Using the spin of an open shell in a 2-RDM bound: the π electrons of the cyclopentadienyl radical with its C5–H10 bond stretched to 1.40 Å

The cyclopentadienyl radical (C₅H₅, SMILES C1=CC=C[CH]1, with its heavy atoms numbered from the left), with its C5–H10 bond stretched from 1.08 to 1.40 Å. Bond lengths in Å: C1–C2, C3–C4 1.37; C2–C3 1.46; C4–C5, C1–C5 1.42. We keep 5 electrons in 5 localized ROHF/6-31G* orbitals of the doublet, and freeze the other 30. Filled in the mean field: 1 = π(C1–C2), 2 = π(C3–C4). Half filled: 3 = p(C2) + p(C3) − p(C5). Empty: 4 = π*(C2–C1–C5), 5 = π*(C3–C4–C5).

H = Σ h_pq E_pq + ½ Σ (pq|rs)(E_pq E_rs − δ_qr E_ps), where E_pq = a_p†a_q + b_p†b_q, and a and b annihilate up and down electrons. Our bounds are for this finite model, defined by these rounded integrals, with h_pq = h_qp, (pq|rs) = (qp|rs) = (rs|pq) and all others zero. Repulsion integrals under 15 were replaced by their mean field. All energies are in millihartree.
h11 = −1599, h22 = −1599, h33 = −1466, h44 = −1208, h55 = −1208, h12 = −79, h13 = 24, h14 = 2, h15 = −2, h23 = 24, h24 = −2, h25 = 2, h34 = −23, h35 = −23, h45 = −21
(11|11) = 433, (11|22) = 244, (11|33) = 309, (11|44) = 421, (11|55) = 261, (22|22) = 433, (22|33) = 309, (22|44) = 261, (22|55) = 421, (33|33) = 371, (33|44) = 331, (33|55) = 331, (44|44) = 436, (44|55) = 283, (55|55) = 436
(13|13) = 49, (14|14) = 100, (15|15) = 19, (23|23) = 49, (24|24) = 19, (25|25) = 100, (34|34) = 65, (35|35) = 65, (45|45) = 36
(11|14) = −35, (11|15) = −35, (11|24) = 25, (11|25) = 18, (11|34) = 52, (11|35) = −30, (22|14) = 18, (22|15) = 25, (22|24) = −35, (22|25) = −35, (22|34) = −30, (22|35) = 52, (33|13) = −24, (33|14) = 18, (33|23) = −24, (33|25) = 18, (33|34) = −36, (33|35) = −36, (33|45) = 18, (44|14) = −25, (44|15) = −30, (44|24) = 25, (44|25) = 22, (44|34) = 43, (44|35) = −33, (55|14) = 22, (55|15) = 25, (55|24) = −30, (55|25) = −25, (55|34) = −33, (55|35) = 43
(13|14) = 42, (13|15) = −20, (13|23) = 29, (13|34) = 42, (13|35) = 25, (13|45) = −35, (14|45) = −27, (15|34) = −31, (15|45) = 15, (23|24) = −20, (23|25) = 42, (23|34) = 25, (23|35) = 42, (23|45) = −35, (24|35) = −31, (24|45) = 15, (25|45) = −27, (34|45) = −31, (35|45) = −31

How cheaply can we narrow the window on the energy E of the lowest doublet, and how much comes from its spin alone? The variational 2-RDM (two-electron reduced density matrix) lower bound, or bootstrap, is a semidefinite program. Its unknowns are the one- and two-body moments (expectation values), and it minimizes ⟨H⟩ under conditions that the true state meets. The moments that it finds, the minimizer, need not be those of any state. They can be taken real, and averaged over spin rotations. For an open shell, averaging over rotations makes the program smaller but the bound weaker. We start with the sum rules ⟨N⟩ = 5, ⟨E_pq N⟩ = 5⟨E_pq⟩ and ⟨S²⟩ = ¾, and with ⟨O†O⟩ ≥ 0 for every O that removes two electrons (the P condition), adds two (Q) or moves one (G). Our plan from the start is to take the state with Sz = S in place of the average over rotations. In the first step we compare that with some cheap conditions, and then we set a target for the gap. At each later step we try further conditions, going on to larger ones, up to a limit, if none gains much. We shortlist them by their results, and from that list keep the cheapest that meets the target, or else the cheapest that gains at least nine tenths as much as the best.

For orbital 1, say, α1 = a1†a1, β1 = b1†b1, α1′ = 1 − α1, n1 = E11, m1 = 2 − n1, q1 = n1 − 1, S1 is its spin, and s1 projects on single occupation. A configuration lists the number of electrons in each orbital. The upper bound comes from a trial state, here the lowest doublet eigenvector, at −4936.51. Its main configurations, with their weights rounded down, are 22100 90.5%, 12110 1.7%, 21101 1.7%, 02120 1.6%, 20102 1.6%, 02210 0.64%. Numbers are computed in floating point unless they are called proved. Proved bounds are rounded outwards. Unproved energies and gains can be off by 1 in their last digit, as we round them so that they add up. Working uses the printed numbers, an expectation value given without working uses the unrounded moments, and a 0 may be a small number rounded.

Step 1. P, Q and G give −4957.29, which leaves a gap of 20.78. We show a few of the moments, rounded, in units of 10⁻³. We mostly pick ones that differ a lot from the trial state's, or that a test below depends on.
moment | meaning | trial state | minimizer
q3 | excess electrons in orbital 3 | 13 | 182
s3 | orbital 3 singly occupied | 976 | 808
m1n5 | holes in π(C1–C2) times electrons in π*(C3–C4–C5) | 11 | 76
m2n4 | holes in π(C3–C4) times electrons in π*(C2–C1–C5) | 11 | 76
m2n5 | holes in π(C3–C4) times electrons in π*(C3–C4–C5) | 105 | 165
E21 | an electron from π(C1–C2) to π(C3–C4) | 7 | 110
E31E54 | electrons from π(C1–C2) to orbital 3 and from π*(C2–C1–C5) to π*(C3–C4–C5) | 3 | 22
Against the trial state, the minimizer changes the terms of H that move no electrons by +48.1. Among the others, it saves most on moving an electron from π(C1–C2) to π(C3–C4) (−19.2), then an electron from orbital 3 to π*(C2–C1–C5) (−7.0), then an electron from orbital 3 to π*(C3–C4–C5) (−7.0).

To find the numbered tests, we scan thousands of simple inequalities and equations at the minimizer, and pick a few that it breaks, favouring short ones with a large estimated gain.

Erdahl's T1 condition is ⟨O†O + OO†⟩ ≥ 0 for any sum O of products of three annihilators. The three-body terms cancel.
(1) This tests the amplitude for moving an electron from π(C1–C2) to π(C3–C4) with the T1 operators u = a1b2a5, v = b2a3a5 and w = a1b3a5, writing (u,v) for ⟨u†v + vu†⟩.
(u,u) = ⟨α1β2α5 + α1′β2′α5′⟩ = ⟨α5 + α1′β2′ − α1′α5 − β2′α5⟩ = 47 + 14 − 21 − 43 = −3, which is already impossible
(v,v) = ⟨β2α3α5 + β2′α3′α5′⟩ = ⟨β2′ − β2′α3 − β2′α5 + α3α5⟩ = 92 − 66 − 43 + 18 = 1
(w,w) = ⟨α1β3α5 + α1′β3′α5′⟩ = ⟨α1′ − α1′β3 − α1′α5 + β3α5⟩ = 92 − 66 − 21 + 25 = 30
(u,v) = ⟨a3†a1β2′ − a3†a1α5⟩ = −3 − (−8) = 5
(u,w) = ⟨−b3†b2α1′ + b3†b2α5⟩ = −(−3) + (−1) = 2
(v,w) = ⟨−a3†b2†b3a1⟩ = −14
For O = 2u − 2v − w, (O,O) = 4(−3) + 4(1) + 30 − 8(5) − 4(2) + 4(−14) = −82, which is impossible. The trial state gives 85.

(2) X = α1′ + β2′ − β4 takes integer values, so X(X − 1) ≥ 0.
⟨½X(X − 1)⟩ = ⟨β4 + α1′β2′ − α1′β4 − β2′β4⟩ = 47 + 14 − 43 − 21 = −3, which is impossible. The trial state gives 4.7.

T2 is like T1, but for products of a creator followed by two annihilators.
(3) This tests the amplitude for moving two electrons from π(C1–C2) and π*(C2–C1–C5) to orbital 3 and π*(C3–C4–C5) with the T2 operators u = b4†a3a4, v = b5†a1a4 and w = b5†a3a5.
(u,u) = ⟨α3α4β4′ + α3′α4′β4⟩ = ⟨β4 + α3α4 − α3β4 − α4β4⟩ = 47 + 18 − 25 − 36 = 4
(v,v) = ⟨α1α4β5′ + α1′α4′β5⟩ = ⟨α4 − α1′α4 + α1′β5 − α4β5⟩ = 47 − 40 + 18 − 19 = 6
(w,w) = ⟨α3α5β5′ + α3′α5′β5⟩ = ⟨β5 + α3α5 − α3β5 − α5β5⟩ = 47 + 18 − 25 − 36 = 4
(u,v) = ⟨−a3†b5†b4a1⟩ = −4
(u,w) = ⟨−a4†b5†b4a5⟩ = 4
(v,w) = ⟨a3†a5†a4a1⟩ = 7
For O = u + v − w, (O,O) = 4 + 6 + 4 + 2(−4) − 2(4) − 2(7) = −16, which is impossible. The trial state gives 27.1.

Braces limit O to some orbitals. Three sets in braces give the orbitals for each of O's three factors. We can ask that a few orbitals have a positive reduced density matrix, with only the electron numbers and spins that the other orbitals can complete. Its higher moments are new unknowns, shared with any other condition on those orbitals.
A condition's cost is its number of Lagrange multipliers: one for an equation or inequality, and r(r + 1)/2 for each spin block with r rows, which makes 1000 for P, Q and G. Its least eigenvalue is that of its matrix at the current minimizer, in the moments' units, with a row for each distinct product of operators. Its gain is the rise in the bound when we add it and solve again. A density matrix has a row for each allowed state. Higher moments are chosen to make the least eigenvalue as large as possible, even where kept conditions share them.
Instead of averaging over rotations, we can take the member |ψ⟩ of the multiplet with Sz = S. Its up and down moments are then separate unknowns, the sum rules say that N↑ − 3, N↓ − 2 and S₊ = Σ a_p†b_p annihilate it, and each block has one change in Sz instead of one spin.
To search for good orbitals for a type of condition, we estimate the gains of many choices, solve with up to three of the most promising, and list the best. Other candidates may just take the orbitals of a numbered test. In all we solve with 10 conditions, and list 8.
condition | cost | least eigenvalue | gain
(2) for every choice of orbitals | 30 | – | 0.08
T1 on {5}{1,3}{2,3} | 34 | −13 | 1.14
density matrix of {3,4,5} | 103 | −1.7 | 2.13
(3) for every choice of orbitals | 120 | – | 0.40
T1 on {1,2,3,5} | 220 | −21 | 5.25
density matrices of {1,4,5}, {2,4,5} and {3,4,5} | 309 | −1.7 | 3.07
T1 on {4,5}{1,2,3,5}{1,3,4,5} | 510 | −21 | 10.02
P, Q and G for Sz = S | 2795 | – | 11.37
Taking Sz = S gains most in this table, but we put a low cap on the others' cost. Adding all of T1 instead would gain 15.01 at a cost of 875. As planned, we take Sz = S from now on, and the gap falls to 9.41. We set a target of 1.

Step 2. The unit is now 10⁻⁴.
moment | meaning | trial state | minimizer
q3 | excess electrons in orbital 3 | 133 | 1535
n4n5 | electrons in π*(C2–C1–C5) times electrons in π*(C3–C4–C5) | 97 | 641
α1 − β1 | spin density of π(C1–C2) | 118 | 905
α3 − β3 | spin density of orbital 3 | 9286 | 7584
E21 | an electron from π(C1–C2) to π(C3–C4) | 72 | 857

The negative eigenvalues of the whole T1 matrix, over spin orbitals, add up to −2572 in those units, with most weight on products of the orbitals 134 (11%), 235 (11%), 124 (9%) and 125 (9%). Those of T2 add up to −11135, led by 4†25 (4%), 5†14 (4%), 4†34 (3%) and 5†35 (3%).

(4) In a doublet, the spins of π(C1–C2) and π*(C3–C4–C5) are correlated equally along every axis, since 3 S1z S5z − S1·S5 has spin 2, which can't couple ½ to ½.
⟨3 S1z S5z − S1·S5⟩ = ⟨−½ α1′α5 + ½ β1′α5 + ½ α1′β5 + a1†b5†b1a5 − ½ β1′β5⟩ = −½(179) + ½(189) + ½(29) + 2 − ½(150) = −53.5, which is impossible.

(5) X = β1′ + α5 − α4 takes integer values, so X(X − 1) ≥ 0.
⟨½X(X − 1)⟩ = ⟨α4 − β1′α4 + β1′α5 − α4α5⟩ = 587 − 533 + 189 − 294 = −51, which is impossible. The trial state gives 67. Mixing in 51/118 ≈ 43% of the trial state would repair it, so alone it can close at most that much of the gap.

T2′ extends T2 by letting each of its two squares add its own single annihilators, on any of the same orbitals, to O. Spin-resolved P, Q and G count only the part of O|ψ⟩ whose spin equals its Sz = M ≥ 0. With O′ = [S₊, O] and O″ = [S₊, O′], its squared norm is ⟨O†O⟩ − ⟨O′†O′⟩/(2M + 2) + ⟨O″†O″⟩/(2(2M + 2)(2M + 3)). The quadrupole sum rules say that all two-body operators of spin 2 have zero expectation in a doublet.
We solve with 16 conditions, and list 11.
condition | cost | least eigenvalue | gain
(5) alone | 1 | – | 0.05
density matrix of {1,3} | 26 | – | 0.03
quadrupole sum rules | 55 | – | 2.10
(5) for every choice of orbitals | 60 | – | 0.12
T1 on {2,3,5} | 92 | −81 | 0.48
T2′ on {4}†{2}{2,5} | 112 | −76 | 0.18
T2 on {3,4}†{2,5}{2,5} | 116 | −86 | 0.25
spin-resolved P | 380 | −9.8 | 0.08
spin-resolved Q | 380 | −71 | 0.34
T1 on {3,5}{2,3,4}{2,3,4} | 400 | −107 | 1.51
spin-resolved G | 1600 | −75 | 1.82
We keep the quadrupole sum rules, and the gap falls to 7.31.

Step 3.
moment | meaning | trial state | minimizer
q3 | excess electrons in orbital 3 | 133 | 1226
s3 | orbital 3 singly occupied | 9758 | 8657
α1 − β1 | spin density of π(C1–C2) | 118 | 738
α3 − β3 | spin density of orbital 3 | 9286 | 7995
E21 | an electron from π(C1–C2) to π(C3–C4) | 72 | 717

The negative eigenvalues of T1 add up to −1774, led by 124 (8%), 125 (8%), 134 (8%) and 235 (8%). Those of T2 add up to −7838, led by 3†14 (3%), 3†25 (3%), 4†34 (3%) and 5†35 (3%).

(6) This tests the amplitude for moving an electron from orbital 3 to π*(C3–C4–C5) with the T1 operators u = a3b3a5, v = b2a3a5, w = a3a5b5 and x = a1a3b3.
(u,u) = ⟨α3β3α5 + α3′β3′α5′⟩ = ⟨1 − α3 − β3 − α5 + α3β3 + α3α5 + β3α5⟩ = 51
(v,v) = ⟨β2α3α5 + β2′α3′α5′⟩ = ⟨β2′ − β2′α3 − β2′α5 + α3α5⟩ = 49
(w,w) = ⟨α3α5β5 + α3′α5′β5′⟩ = ⟨1 − α3 − α5 − β5 + α3α5 + α3β5 + α5β5⟩ = 224
(x,x) = ⟨α1α3β3 + α1′α3′β3′⟩ = ⟨α1′ − α1′α3 − α1′β3 + α3β3⟩ = 1262
(u,v) = ⟨b3†b2 − b3†b2α3 − b3†b2α5⟩ = 23
(u,w) = ⟨b5†b3 − b5†b3α3 − b5†b3α5⟩ = −118
(u,x) = ⟨−a5†a1 + a5†a1α3 + a5†a1β3⟩ = 129
(v,w) = ⟨−b5†b2 + b5†b2α3 + b5†b2α5⟩ = −109
(v,x) = ⟨−a5†b2†b3a1⟩ = 42
(w,x) = ⟨−a5†b5†b3a1⟩ = −9
For O = 7u + 6v + 6w − x, (O,O) = 49(51) + 36(49) + 36(224) + 1262 + 84(23) + 84(−118) − 14(129) + 72(−109) − 12(42) − 12(−9) = −4441, which is impossible. The trial state gives 3766.

We solve with 22 conditions, and list 12. From a long list like this one we also drop some at random, but never the best of all.
condition | cost | least eigenvalue | gain
(6) with any coefficients | 10 | −37 | 0.07
density matrix of {1,2} | 26 | – | 0.00
T1 on {3,4,5} | 92 | −32 | 0.12
T1 on {1,5}{2,3}{3,5} | 292 | −52 | 0.22
spin-resolved P | 380 | −39 | 0.21
spin-resolved Q | 380 | −31 | 0.24
T1 on {1,3}{3,4}{1,2,4} | 400 | −58 | 0.68
T1 on {1,2,3,4} | 620 | −67 | 1.13
T1 on {1,3}{1,3,4}{2,3,5} | 868 | −97 | 2.55
T2′ on {3,4,5}†{1}{1,3,4} | 912 | −49 | 0.22
T2 on {2,3,5}†{1,3}{1,4} | 1020 | −62 | 0.46
spin-resolved G | 1600 | −71 | 1.61
The last addition has raised the gain of spin-resolved P from 0.08 to 0.21. We keep T1 on {1,3}{1,3,4}{2,3,5}, and the gap falls to 4.76.

Step 4.
moment | meaning | trial state | minimizer
q3 | excess electrons in orbital 3 | 133 | 1074
m1n4 | holes in π(C1–C2) times electrons in π*(C2–C1–C5) | 1051 | 1214
α1 − β1 | spin density of π(C1–C2) | 118 | 652
α3 − β3 | spin density of orbital 3 | 9286 | 8174
E21 | an electron from π(C1–C2) to π(C3–C4) | 72 | 632
Against the trial state, the minimizer changes the terms of H that move no electrons by +25.2. Among the others, it saves most on moving an electron from π(C1–C2) to π(C3–C4) (−11.8), then an electron from orbital 3 to π*(C3–C4–C5) (−4.7), then an electron from orbital 3 to π*(C2–C1–C5) (−4.6).

The negative eigenvalues of T1 add up to −983, led by 235 (14%), 134 (10%), 125 (10%) and 135 (6%). Those of T2 add up to −3865, led by 4†25 (5%), 5†35 (5%), 3†25 (4%) and 5†25 (4%).

(7) This tests the amplitude for moving an electron from orbital 3 to π*(C2–C1–C5) with the T1 operators u = a1a4b4, v = b1a3a4, w = a3b3a4 and x = a1a5b5.
(u,u) = ⟨α1α4β4 + α1′α4′β4′⟩ = ⟨α1′ − α1′α4 − α1′β4 + α4β4⟩ = 13
(v,v) = ⟨β1α3α4 + β1′α3′α4′⟩ = ⟨β1′ − β1′α3 − β1′α4 + α3α4⟩ = 71
(w,w) = ⟨α3β3α4 + α3′β3′α4′⟩ = ⟨1 − α3 − β3 − α4 + α3β3 + α3α4 + β3α4⟩ = 112
(x,x) = ⟨α1α5β5 + α1′α5′β5′⟩ = ⟨α1′ − α1′α5 − α1′β5 + α5β5⟩ = 419
(u,v) = ⟨a1†b4†b1a3⟩ = −24
(u,w) = ⟨−a1†b4†b3a3⟩ = 16
(u,x) = ⟨a5†b5†b4a4⟩ = 68
(v,w) = ⟨b3†b1 − b3†b1α3 − b3†b1α4⟩ = 43
(v,x) = 0
(w,x) = 0
For O = 7u + 3v − 2w − x, (O,O) = 49(13) + 9(71) + 4(112) + 419 + 42(−24) − 28(16) − 14(68) − 12(43) − 6(0) + 4(0) = −781, which is impossible. The trial state gives 759.

We solve with 15 conditions, and list 10.
condition | cost | least eigenvalue | gain
T1 on {2,3,5} | 92 | −16 | 0.04
(7) for every choice of orbitals | 120 | – | 0.05
density matrix of {2,3,5} | 205 | – | 0.39
T2′ on {1,2} | 216 | 52 | 0.00
spin-resolved P | 380 | −23 | 0.09
spin-resolved Q | 380 | −32 | 0.17
T1 on {1,3,4,5} | 620 | −40 | 0.46
T2 on {1,2,3,4,5}†{5}{2,3} | 1040 | −28 | 0.08
T1 on {2,3}{2,3,5}{1,3,4,5} | 1048 | −56 | 1.46
spin-resolved G | 1600 | −43 | 0.69
We keep T1 on {2,3}{2,3,5}{1,3,4,5}, and the gap falls to 3.30.

Step 5.
moment | meaning | trial state | minimizer
q3 | excess electrons in orbital 3 | 133 | 858
s3 | orbital 3 singly occupied | 9758 | 9009
α1 − β1 | spin density of π(C1–C2) | 118 | 537
α3 − β3 | spin density of orbital 3 | 9286 | 8421
E21 | an electron from π(C1–C2) to π(C3–C4) | 72 | 499

The negative eigenvalues of T1 add up to −515, led by 134 (14%), 235 (13%), 124 (8%) and 145 (7%). Those of T2 add up to −1956, led by 4†14 (5%), 3†14 (5%), 5†14 (4%) and 4†34 (4%).

We solve with 15 conditions, and list 10.
condition | cost | least eigenvalue | gain
T1 on {1,2,3} | 92 | 24 | 0.00
density matrix of {1,3,4} | 205 | – | 0.23
T2′ on {1,2} | 216 | 54 | 0.00
spin-resolved Q | 380 | −16 | 0.10
spin-resolved P | 380 | −16 | 0.04
T1 on {1,5}{2,4}{3,4,5} | 884 | −38 | 0.46
spin-resolved G | 1600 | −32 | 0.52
T2′ on {1,3,4} | 1896 | −2.5 | 0.01
T2′ on {1,3,4,5}†{1,3}{1,4} | 2508 | −11 | 0.07
all of T1 | 2660 | −55 | 2.32
We keep all of T1, and the gap falls to 0.98.

That meets the target. All three spin-resolved conditions and the quadrupole sum rules, in place of our additions, would leave 5.59. Leaving out each addition in turn would lose 0.21, 0.00, 0.00 and 2.32. So T1 on {2,3}{2,3,5}{1,3,4,5}, the costliest that the target can spare, could now be dropped, which would save 1048 and leave a gap of 0.98. For comparison, P, Q and G for Sz = S would leave 1.19 with all of T1 at a cost of 2660, or 0.08 with all of T2′ at a cost of 36960.

For the conditions that we kept, the Lagrange multipliers write H as a constant plus terms with nonnegative expectation values (a sum-of-squares certificate, too long to print). Rounding them and the trial state, checking in exact arithmetic and rounding the result outwards proves −4937.49 ≤ E ≤ −4936.51.
Evaluating the certificate in the trial state shows where the remaining gap is, rounded so as to add up: 0.09 in P, 0.20 in Q, 0.32 in G and 0.37 in all of T1. The other conditions have under 0.01 each.